The order of the low levels of LiH₂³⁺ (triangle with sides R and 3R/2 at 90°, R = 1.25 bohr)

Two electrons move in the continuum around fixed nuclei: Li is a distance R from H(1) and H(2) is 3R/2 from it, at an angle of 90°, where R = 1.25. In atomic units Ĥ = h₁ + h₂ + 1/r₁₂, with h = −∇²/2 − 3/r_Li − 1/r_H(1) − 1/r_H(2). Energies omit the nuclear repulsion, 3/1.25 + 1/1.875 + 3/2.253 ≈ 4.265. The point group is Cs, with Li at (0.63, 0, 0), H(1) at (−0.38, −0.75, 0) and H(2) at (−1.50, 0.75, 0). Levels are numbered 1¹A′, 2¹A′, … in each sector. How much of their order can be proved?

Bounds are rounded outwards (lower ones down, upper ones up). Gaps come from the printed numbers.

The states of h below −0.94 are counted by the eigenvalues above 1 of its Birman–Schwinger kernel. Expanding that in 1518 Sturmians, with a bound on the rest, shows that eigenvalue number 15 is at most 0.964, so there are only 14: 10×a′ + 4×a″. Gaussian orbitals |i⟩ approximate those, and 8×a′ + 3×a″ more allow for correlation. Bounds on their residuals prove h ≥ Σ eᵢ|i⟩⟨i| − 0.94(1 − P), where P projects on all 25. These are the main ones used below, with their radius about the centre of charge, their mean inverse distance from each kind of centre (which shows where they sit) and their e:

orbital | √⟨r²⟩ | ⟨1/r_Li⟩ | ⟨1/r_H(1)⟩ | ⟨1/r_H(2)⟩ | e
1a′ | 0.824 | 2.98 | 0.84 | 0.45 | −5.763
2a′ | 1.29 | 0.90 | 1.32 | 0.68 | −2.846
3a′ | 1.59 | 0.75 | 0.76 | 0.75 | −2.336
1a″ | 1.58 | 0.84 | 0.67 | 0.44 | −2.153
4a′ | 2.1 | 0.82 | 0.51 | 0.36 | −1.913
5a′ | 2.1 | 0.65 | 0.54 | 0.90 | −1.672

Without repulsion a configuration has its bare energy, the sum of its e. A state with an electron outside P is only known to lie above −5.763 − 0.94 = −6.703, a ceiling on every bound from these orbitals. Bazley's projection restores part of the repulsion: by Cauchy–Schwarz, 1/r₁₂ is at least the operator that is (Q r₁₂ Q)⁻¹ on a set Q of configurations and 0 elsewhere, so that replacement lowers every level. Here Q holds all 625 products, and the true Ĥ in the same space gives upper bounds (17 s). Each gap is relative to the level's distance below the one-electron ion at −5.762.

level | leading configuration (uncertified) | its bare energy | lower | upper | gap
1¹A′ | (1a′)² 96% | −5.763 − 5.763 = −11.526 | −9.952 | −9.809 | 3.5%
1³A′ | 1a′ 2a′ 96% | −5.763 − 2.846 = −8.609 | −7.935 | −7.922 | 0.60%
2¹A′ | 1a′ 2a′ 87% | −5.763 − 2.846 = −8.609 | −7.824 | −7.784 | 2.0%
2³A′ | 1a′ 3a′ 93% | −5.763 − 2.336 = −8.099 | −7.469 | −7.457 | 0.71%
3¹A′ | 1a′ 3a′ 86% | −5.763 − 2.336 = −8.099 | −7.418 | −7.395 | 1.4%
1³A″ | 1a′ 1a″ 94% | −5.763 − 2.153 = −7.916 | −7.236 | −7.221 | 1.0%
1¹A″ | 1a′ 1a″ 89% | −5.763 − 2.153 = −7.916 | −7.179 | −7.153 | 1.9%
3³A′ | 1a′ 4a′ 93% | −5.763 − 1.913 = −7.676 | −7.065 | −7.050 | 1.2%
4¹A′ | 1a′ 4a′ 86% | −5.763 − 1.913 = −7.676 | −7.003 | −6.968 | 2.9%
4³A′ | 1a′ 5a′ 92% | −5.763 − 1.672 = −7.435 | −6.909 | −6.870 | 3.5%
5¹A′ | 1a′ 5a′ 87% | −5.763 − 1.672 = −7.435 | −6.860 | −6.786 | 7.2%

The same calculation puts every other level at −6.714 or above, so exactly 6·1 + 5·3 = 21 states lie lower, counting each level's spin and spatial degeneracy. The proved order is 1¹A′ < 1³A′ < 2¹A′ < 2³A′ < 3¹A′ < 1³A″ < 1¹A″ < 3³A′ < 4¹A′ < 4³A′ < 5¹A′.

Separate Temple–Lehmann bounds with correlated Gaussians narrow 1¹A′ to [−9.8205180, −9.8205070], 1³A′ to [−7.924980, −7.924594] and 1³A″ to [−7.225272, −7.224562].

Where one configuration makes up at least half of both a triplet and a singlet of the same symmetry, the best of these enclosures test Hund's rule. The means are those of the pure configuration in each spin:

configuration | levels | ⟨r₁₂⟩ | ⟨1/r₁₂⟩ | singlet − triplet | lower level
1a′ 2a′ | 1³A′, 2¹A′ | 1.61, 1.50 | 0.724, 0.911 | [0.100594, 0.140980] | triplet
1a′ 3a′ | 2³A′, 3¹A′ | 1.75, 1.66 | 0.685, 0.787 | [0.039, 0.074] | triplet
1a′ 1a″ | 1³A″, 1¹A″ | 1.60, 1.49 | 0.746, 0.876 | [0.045562, 0.072272] | triplet
1a′ 4a′ | 3³A′, 4¹A′ | 1.81, 1.75 | 0.664, 0.800 | [0.047, 0.097] | triplet
1a′ 5a′ | 4³A′, 5¹A′ | 2.23, 2.19 | 0.559, 0.644 | [0.010, 0.123] | triplet